Weighted clusters for the spin-1 Heisenberg model on the dice lattice

Spins 1 sit on the infinite dice lattice (the dual of the tiling 3.6.3.6). Its 2D cell has three sites (A, B1, B2), and B1(1,0) is B1 shifted by (1,0) cells. Each cell's six bonds are equivalent, with J = 1: A–B1, A–B1(1,0), A–B1(0,1), A–B2, A–B2(−1,0), A–B2(0,−1).
H = Σ J Sᵢ·Sⱼ counts each bond once, with ħ = 1. Bound the ground-state energy per site, e.

Bounds are rounded outwards (lower ones down, upper ones up), and a tiny safety margin can shift even round values. Gaps and percentages come from the printed numbers.

Let c be the mean of ⟨S·S⟩ over the bonds. Then e = 2c. Adding angular momenta shows 6c ≥ −7 on a six-arm star (A, B1, B2, B1(1,0), B1(0,1), B2(−1,0), B2(0,−1)). Multiplying by 1/3 gives e ≥ −2.3334.

Any state bounds e from above. These repeat a unit along the given cell vectors, perhaps with commuting or disjoint gates on top, so that interval arithmetic can evaluate them on the infinite lattice.
optimized unit | repeated by | e ≤
three unentangled spins | (1,0) (0,1) | −2 + 10⁻⁶
three spins with 6 commuting gates exp(−iθSᶻSᶻ), one a bond, in local axes | (1,0) (0,1) | −2.2341
two 10-site and one 1-site cluster | (3,−4) (1,1) | −2.1611
one 9-site cluster joined by three 3-site gates | (1,1) (1,−2) | −2.2460

For Anderson's cluster bound, spread one cell's total coupling, 6 for c, over the matching terms in a cluster, to make an operator W. Averaged over its symmetry copies, ⟨W⟩ = 3e in the ground state, so e ≥ λ/3 for its lowest eigenvalue λ. The weights can be tuned, and other terms added with weights that cancel over equivalent places, since neither changes that average. These are six of 37 clusters tried with tuned weights, each the best trade-off of bound and simplicity in its size range, except IV, picked as a weaker contrast:
I, B1 with its three neighbours: B1, A, A(−1,0), A(0,−1)
II, A with four of its six neighbours: A, B2(−1,0), B2(0,−1), B1(1,0), B1(0,1)
III, A with its six neighbours: A, B1, B2, B1(1,0), B1(0,1), B2(−1,0), B2(0,−1)
IV, B1 with its three neighbours and three further sites: B1, A, A(−1,0), A(0,−1), B2, B2(−2,0), B2(0,−2)
V, a bond with four of its seven neighbours and two further sites: A, B1, B2(−1,0), B2(0,−1), B1(1,0), B1(0,1), A(1,0), A(0,1)
VI, A with its six neighbours and two further sites: A, B1, B2(−1,0), B2(0,−1), B2, B1(1,0), B1(0,1), A(1,−1), A(−1,1)

The table has certified lower bounds on e, with the number of free weights in brackets. The gap is from a row's best bound to the best trial state's energy, relative to that energy's magnitude, 2.2460.
cluster | sites | bonds | equal weights | tuned weights | added pair terms | added four-site terms | gap | seconds
I | 4 | 3 | −2.6667 | none free | none free | none free | 19% | <0.1
II | 5 | 4 | −2.5001 | none free | none free | none free | 11% | <0.1
III | 7 | 6 | −2.3334 | none free | none free | none free | 3.9% | <0.1
IV | 7 | 6 | −2.8423 | −2.6523 (1) | −2.6522 (2) | none free | 18% | 0.2
V | 8 | 7 | −2.6100 | −2.4001 (3) | −2.4001 (18) | −2.4001 (44) | 6.9% | 1
VI | 9 | 10 | −2.5101 | −2.3334 (2) | −2.3334 (10) | not run | 3.9% | 1
The 5 sites of II beat the 7 of IV by 0.1521.

Number the sites of III from 1 to 7. Equal weights put 1 for c on 1–2, 1–3, 1–4, 1–5, 1–6, 1–7. For total Sᶻ = 3, 4, 5, 6, 7, W's lowest levels are −7.0000, −7.0000, −7.0000, −1.0000, 6.0000, and no other sector goes below the least of them. Interval Cholesky factorization proves W ≥ −7.0001, so e ≥ −2.3334.

No cluster here improves on the −2.3334 worked out above. So −2.3334 ≤ e ≤ −2.2460, which is 0.2460 to 0.3334 below the unentangled state's −2. Quantum Monte Carlo on 972 sites at temperature 1/20 gives an uncertified −2.2720 ± 0.0005, 70% of the way from the lower bound to the upper.